Casimir bounds for a Heisenberg magnet on a star with three arms

Site i has spin sᵢ and spin vector Sᵢ (ħ = 1). Enclose the lowest eigenvalue E₀ of
  (a) H = S₁·S₂ + S₁·S₃ + S₁·S₄, with all spins 1/2
  (b) H = S₁·S₂ + S₁·S₃ + S₁·S₄, with all spins 1
  (c) H = 2S₁·S₂ + 2S₁·S₃ + S₁·S₄, with all spins 1/2
  (d) H = S₁·S₂ + S₁·S₃ + S₁·S₄, with spin 1/2 on site 1; 3/2 on sites 2, 3 and 4

Bounds are rounded outwards (lower ones down, upper ones up). Percentages come from the rounded numbers as printed.

(a) Giving each term its own lowest eigenvalue, E₀ ≥ −9/4. Larger blocks can do better, and the addition of angular momenta solves some of them.

If the spins of two groups of sites add up to p ≥ q, the scalar product of their spin vectors is at least −q(p + 1). Allowing stars (a site with some of its neighbours), write H as the sum of the left sides in
  S₁·(S₂ + S₃ + S₄) ≥ −(1/2)·(5/2) = −5/4
So E₀ ≥ −5/4 = −1.25.

For an upper bound, take the state with
  S₂ + S₃ + S₄ (spin 3/2) and S₁ coupled to spin 1 up, with scalar product −5/4 and ⟨S₁ᶻ⟩ = −1/4, ⟨S₂ᶻ⟩ = ⟨S₃ᶻ⟩ = ⟨S₄ᶻ⟩ = 5/12
In a group of sites at its largest spin p, Sᵢ acts as sᵢ/p times the group's spin, and an inner bond gives sᵢsⱼ. The moments follow from a rule: if spins p and q are coupled to total spin S with Sᶻ = S, the first has the mean z component [S(S+1) + p(p+1) − q(q+1)]/(2S + 2). This gives ⟨H⟩ = −5/12 − 5/12 − 5/12 = −5/4 = −1.25. The bounds meet, so E₀ = −5/4 = −1.25.

(b) Term by term, E₀ ≥ −6.

Allowing stars, write H as the sum of the left sides in
  S₁·(S₂ + S₃ + S₄) ≥ −1·4 = −4
So E₀ ≥ −4.

For an upper bound, take the state with
  S₂ + S₃ + S₄ (spin 3) and S₁ coupled to spin 2 up, with scalar product −4 and ⟨S₁ᶻ⟩ = −2/3, ⟨S₂ᶻ⟩ = ⟨S₃ᶻ⟩ = ⟨S₄ᶻ⟩ = 8/9
This gives ⟨H⟩ = −4/3 − 4/3 − 4/3 = −4. The bounds meet, so E₀ = −4.

(c) Term by term, E₀ ≥ −15/4.

Allowing stars, write H as the sum of the left sides in
  S₁·(S₂ + S₃) ≥ −(1/2)·2 = −1
  S₁·(S₂ + S₃ + S₄) ≥ −(1/2)·(5/2) = −5/4
The shared terms add up: 1 + 1 = 2 for S₁·S₂, S₁·S₃. So E₀ ≥ −9/4 = −2.25.

For an upper bound, take the state with
  S₂ + S₃ (spin 1) and S₁ coupled to spin 1/2 up, with scalar product −1 and ⟨S₁ᶻ⟩ = −1/6, ⟨S₂ᶻ⟩ = ⟨S₃ᶻ⟩ = 1/3
  S₄ᶻ = 1/2
A bond between separate factors of the state gives ⟨Sᵢᶻ⟩⟨Sⱼᶻ⟩. This gives ⟨H⟩ = 2·(−1/2) + 2·(−1/2) + (−1/6)·(1/2) = −25/12 ≤ −2.0833.

Hence −2.25 ≤ E₀ ≤ −2.0833, a gap of 8.0% of the trial energy's depth below the spectrum's mean (at 0). Numerically (uncertified) E₀ ≈ −2.1642, so the lower bound has 51% of the slack.

(d) Term by term, E₀ ≥ −15/4.

Allowing stars, write H as the sum of the left sides in
  S₁·(S₂ + S₃ + S₄) ≥ −(1/2)·(11/2) = −11/4
So E₀ ≥ −11/4 = −2.75.

For an upper bound, take the state with
  S₂ + S₃ + S₄ (spin 9/2) and S₁ coupled to spin 4 up, with scalar product −11/4 and ⟨S₁ᶻ⟩ = −2/5, ⟨S₂ᶻ⟩ = ⟨S₃ᶻ⟩ = ⟨S₄ᶻ⟩ = 22/15
This gives ⟨H⟩ = −11/12 − 11/12 − 11/12 = −11/4 = −2.75. The bounds meet, so E₀ = −11/4 = −2.75.